The Hartree–Fock weight in 2-nitroaniline, from energy moments

2-Nitroaniline, C₆H₆N₂O₂, has the SMILES Nc1ccccc1[N+](=O)[O-], whose order numbers its heavy atoms. It is held planar, with these (y, z) in Å: N1 (2.11, −0.62), C2 (0.89, −0.03), C3 (0.80, 1.39), C4 (−0.42, 2.03), C5 (−1.63, 1.31), C6 (−1.57, −0.07), C7 (−0.34, −0.75), N8 (−0.38, −2.20), O9 (−1.48, −2.76), O10 (0.69, −2.83), H on N1 (2.17, −1.63), H on N1 (2.95, −0.05). The other hydrogens lie on the outer bisectors, with C–H = 1.09 Å. Ĥ is the Coulomb Hamiltonian of 8 of its 12 valence π electrons (64 electrons in all are frozen) in 8 orbitals: π₃² π₄² π₅² π₆² of Hartree–Fock (RHF) in 6-31G, and the 4 virtual π combinations closest to the STO-3G space. Its rounded integrals define a finite-basis problem, not the continuum one. Energies are in mEh, with totals counted from E(RHF) = −488.988 Eh. The Fock levels are π₃ −474 (36% on N1), π₄ −441 (48% on O10), π₅ −380 (30% on C7), π₆ −316 (27% on C5), π₇ 91 (32% on N8), π₈ 217 (30% on C6), π₉ 227 (27% on C4) and π₁₀ 428. Percentages are uncertified weights of orbitals on atoms and, below, of vectors in excitations i → a of the RHF determinant (only the largest are listed).

ψ is the lowest of 1764 ¹A′ states (in Cs), with energy E₀. Bound w = |⟨Φ|ψ⟩|², for the RHF determinant Φ, from its Lanczos coefficients a_k (diagonal) and b_k, which encode its energy moments, and a sharp floor under the second level. Bounds are rounded outwards. Widths are taken from the printed bounds; other table entries, intermediate steps and diagnostics use unrounded values.

As exceptions, (V/D)², the share of the variance and the share of the slack come from the printed numbers.

The second ¹A′ level (68% π₆ → π₇), rounded down, is β = 139. A verified Cholesky factorization of Ĥ − β plus a rank-one term proves that only ψ lies below it (this step needs the whole matrix, and is not timed below). So w is Φ's whole weight below 139. These are the heaviest excitations in ψ, each with the norm V and mean energy D of its part of ĤΦ, and the first-order weight (V/D)² (all uncertified):
excitation | coupling V | energy D | (V/D)² | weight in ψ
π₄² → π₇² | 108 | 670 | 0.026 | 0.027
π₄² → π₇ π₉ | 67 | 998 | 0.0045 | 0.0081
π₅ π₆ → π₈ π₉ | 64 | 790 | 0.0066 | 0.0065
π₆² → π₈² | 56 | 665 | 0.0071 | 0.0062
π₅ π₆ → π₇ π₈ | 40 | 634 | 0.0040 | 0.0042

Their V² make up 43% of the variance, b₁² = 242.24². With a₁ = 0, Cantelli's inequality gives w ≥ 139²/(139² + 242.24²) ≈ 0.247. Next, a₂ = 808.15, so the Ritz values are 404.075 ∓ √(404.075² + 242.24²) = −67.05 and 875.20. As E₀ is below the first, averaging (Ĥ − 875.20)² in Φ gives w ≤ (242.24² + 875.20²)/942.25² ≈ 0.929 (Gauss). For the other side, the pivots of the Lanczos matrix minus β start from d₁ = −139, with d₂ = 808.15 − 139 + 242.24²/139 = 1091.3. Closing the chain with a* = β + b₂²/d₂ = 139 + 400.55²/1091.3 = 286.0 makes β an eigenvalue, with the levels −113, 139 and 1068.2 (Gauss–Radau) and the lowest eigenvector (1, −0.4666, 0.4684). No spectrum with these moments has less weight below β (Chebyshev–Markov–Stieltjes), so w ≥ 1/(1 + 0.4666² + 0.4684²) ≈ 0.695.

Repeating this for 10 steps (12 ms to find a_k and b_k), the lowest levels also enclose E₀ (Lehmann, Ritz). The last column uses the uncertified w = 0.8879:
k | a_k | b_k | d_k | a* | E₀ ≥ | E₀ ≤ | w ≥ | w ≤ | width/(1 − w)
1 | 0 | 242 | −139 | −283 | −422.2 | 0 | 0.247 | 1 | 6.7
2 | 808 | 401 | 1091 | 286 | −113.1 | −67.0 | 0.695 | 0.929 | 2.1
3 | 1349 | 596 | 1063 | 473 | −84.9 | −76.0 | 0.841 | 0.904 | 0.56
4 | 1583 | 804 | 1110 | 721 | −80.4 | −77.8 | 0.874 | 0.897 | 0.21
5 | 1788 | 920 | 1067 | 932 | −79.33 | −78.44 | 0.8833 | 0.8925 | 0.082
6 | 1850 | 929 | 918 | 1078 | −79.07 | −78.71 | 0.8860 | 0.8904 | 0.039
7 | 1843 | 863 | 765 | 1112 | −79.00 | −78.85 | 0.8869 | 0.8889 | 0.018
8 | 2185 | 834 | 1073 | 787 | −78.951 | −78.905 | 0.88755 | 0.88828 | 0.0065
9 | 1801 | 881 | 1014 | 904 | −78.936 | −78.919 | 0.88779 | 0.88809 | 0.0027
10 | 2013 | 1035 | 1109 | 1106 | −78.9304 | −78.9239 | 0.88788 | 0.88801 | 0.0012

At k = 3, 74% of the slack is in the lower bound, whose spectrum puts 0.087 at 139. The true second level has 0.0024, and the heaviest excited levels have 0.0099 at 199 (41% π₅ → π₇), 0.0064 at 614 (11% π₃ π₅ → π₇ π₈) and 0.0087 at 622 (17% π₄² → π₇²), uncertified. Lowering β to 30 or −35 would leave w ≥ 0.719 or 0.346. Knowing E₀ = −78.93 would give Eckart's w ≥ 139/217.93 ≈ 0.637, and Gordon's w ≤ 1/(1 + (78.93/242.24)²) ≈ 0.905, and then [0.856, 0.894] at k = 2, [0.8821, 0.8901] at k = 3 and [0.8863, 0.8889] at k = 4.